The 3dδ level of FN¹⁵⁺ at R = 0.3 bohr

An electron in ℝ³ has H = −½Δ − 9/r_A − 7/r_B in atomic units, with A and B fixed 0.3 apart. In ξ = (r_A+r_B)/0.3 and η = (r_B−r_A)/0.3, 3dδ has axial angular momentum m = 2, no node in ξ and no node in η. We enclose the 3dδ eigenvalue E.

Bounds are rounded outwards (lower ones down, upper ones up). Gaps and percentages come from the printed numbers, unless stated otherwise.

At R = 0 the level is the 3d state of charge 16, at −128/9. At large R, 3dδ becomes A's n = 3 parabolic state with n₁ = 0, n₂ = 0, at −9/2. The united-atom series −128/9 + (512/45)R² estimates −13.20, without proof.

With E = −(200/9)p², 2r_Ar_B(H−E) splits into
X = −∂(ξ²−1)∂ + 4/(ξ²−1) + p²(ξ²−1) − 4.8ξ on ξ > 1 and Y = −∂(1−η²)∂ + 4/(1−η²) + p²(1−η²) − 0.6η on |η| < 1.
Let α be X's lowest eigenvalue, and β Y's lowest. Both grow with p, and they cancel at the p of 3dδ. So any p and λ with α ≥ λ ≥ −β prove E ≥ −(200/9)p², and the reverse inequalities prove the reverse.

For a lower bound take p = 0.78 and λ = −6.5, and put ν = 4.8/2p = 40/13 and x = 1.56(ξ−1). Expand in Laguerre functions, f = x e^(−x/2) Σ cₖLₖ⁽²⁾(x), whose squared norms go as the binomials C(k+2,2). X is the diagonal 3.12(k+3/2) − ν(ν−1) − 4.8, plus D†D with D = x d/dx + x/2 − 27/13, minus 3.12/(x+3.12). D†D is a sum of squares that link neighbouring k. The last term is −1 plus more squares, since f²x/(x+3.12) is the minimum of (f−d)² + xd²/3.12 over a second series d with coefficients dₖ. Dropping the squares that reach k ≥ 2 can only lower X + 6.5. It leaves a diagonal tail ≥ 5.22 and this form, exact in the proof and rounded here:
−1.011c₀² + 6.328c₁² + (1.077c₀ + 3c₁)² + (c₀ − d₀)² + 3(c₁ − d₁)² + 0.9615(d₀ − d₁)².
Gaussian elimination, here and below on the exact form, gives the pivots 1.96 (d₀), 0.639 (c₀), 3.11 (d₁), 1.92 (c₁). Each negative one counts an eigenvalue under λ, and with no negative pivot, α ≥ −6.5.

On series Σ (2l+1)uₗPₗ⁽²⁾(η) of associated Legendre functions, Y − 6.5 has the form Σ C(l+2,4)[(2l+1)(l²+l−7.1)uₗ² + 0.6(l+3)(uₗ−uₗ₊₁)² + 0.6084(l+3)(l+4)(uₗ−uₗ₊₂)²/(2l+3)]. Dropping the squares that reach l ≥ 6 leaves a tail ≥ 34.9 and this symmetric 4×4 band matrix:
l | diagonal | to l+1 | to l+2 | pivot
2 | 0.1074 | −3 | −2.607 | 0.107
3 | 206.7 | −18 | −14.20 | 123
4 | 1825 | −63 | – | 1695
5 | 8894 | – | – | 8889
With no negative pivot, β ≥ 6.5 and E ≥ −(200/9)(0.78)² ≥ −13.52.

For an upper bound keep every square, but set the coefficients with k ≥ 2 or l ≥ 6 to zero, which can only raise α and β. At p = 0.775, λ = −6.53 and ν = 96/31, X + 6.53 gives
−1.113c₀² + 5.960c₁² + (1.097c₀ + 3c₁)² + 3(0.09677c₁)² + (c₀ − d₀)² + 3(c₁ − d₁)² + 0.9677(d₀ − d₁)² + 3.871d₁²,
which is about −0.54 at (d₀, c₀, d₁, c₁) = (3, 6, 0, −1), so α < −6.53. Y − 6.53 gives Σ C(l+2,4)[(2l+1)(l²+l−7.13)uₗ² + 0.6(l+3)(uₗ−uₗ₊₁)² + 0.600625(l+3)(l+4)(uₗ−uₗ₊₂)²/(2l+3)], which is about −0.076 at (u₂, u₃, u₄, u₅) = (1, 0, 0, 0). So β < 6.53 and E < −13.34.

Keeping N Laguerre and L Legendre terms, and tuning p, gives these bounds on E. The spreads are the distances between the two bounds on α, and on β, at the true p.
N | L | α spread | β spread | lower | upper | gap/(−E) | time
0 | 0 | – | – | −16.9 | none | – | 5 ms
2 | 2 | 0.001 | 0.5 | −14.24 | −13.40 | 6.3% | 7 ms
2 | 4 | 0.001 | 2×10⁻⁵ | −13.4116 | −13.4098 | 0.013% | 7 ms
3 | 4 | 4×10⁻⁵ | 2×10⁻⁵ | −13.410510 | −13.410423 | 0.00065% | 7 ms
4 | 6 | 3×10⁻⁶ | 3×10⁻¹⁰ | −13.4104462 | −13.4104416 | 3.4×10⁻⁵% | 9 ms
5 | 6 | 4×10⁻⁷ | 3×10⁻¹⁰ | −13.41044362 | −13.41044301 | 4.5×10⁻⁶% | 9 ms
The first row, with no squares, solves 6p + 2.4/p − 5.76/p² = 0.4. With long cuts but one whole group of squares omitted, the bound is −14.31 without 0.6(1−η) (6.7% too low), −14.25 without D†D (6.3% too low), −14.24 without p²(1−η²) (6.2% too low) and −14.20 without the differences of the dₖ (5.9% too low). The estimate −13.20 was 1.6% too high.

Uncertified, the eigenfunctions of X and Y for 3dδ have ⟨ξ⟩ = 3.693, ⟨ξ²⟩ = 15.61, ⟨η⟩ = 0.030 and ⟨η²⟩ = 0.146. So ⟨1/r_A⟩ = (20/3)(3.693 + 0.030)/(15.61 − 0.146) = 1.61, ⟨1/r_B⟩ = (20/3)(3.693 − 0.030)/(15.61 − 0.146) = 1.58. Their unrounded values give ⟨−½Δ⟩ = 12.1 and, by the virial theorem, dE/dR = 4.4.

Changing the number of ξ nodes from 0, cuts that reach a gap of 0.01% before rounding give:
level | ξ, η nodes | p | N | L | E
3dδ | 0, 0 | 0.78 | 3 | 3 | [−13.412, −13.410]
4dδ | 1, 0 | 0.59 | 4 | 3 | [−7.6599, −7.6595]
5dδ | 2, 0 | 0.47 | 10 | 3 | [−4.9462, −4.9460]
6dδ | 3, 0 | 0.39 | 18 | 3 | [−3.4550, −3.4549]
7dδ | 4, 0 | 0.34 | 31 | 3 | [−2.5489, −2.5488]
Written as −256/(2(n−δ)²), their midpoints have the quantum defects δ ≈ −0.089, −0.088, −0.087, −0.087 and −0.087.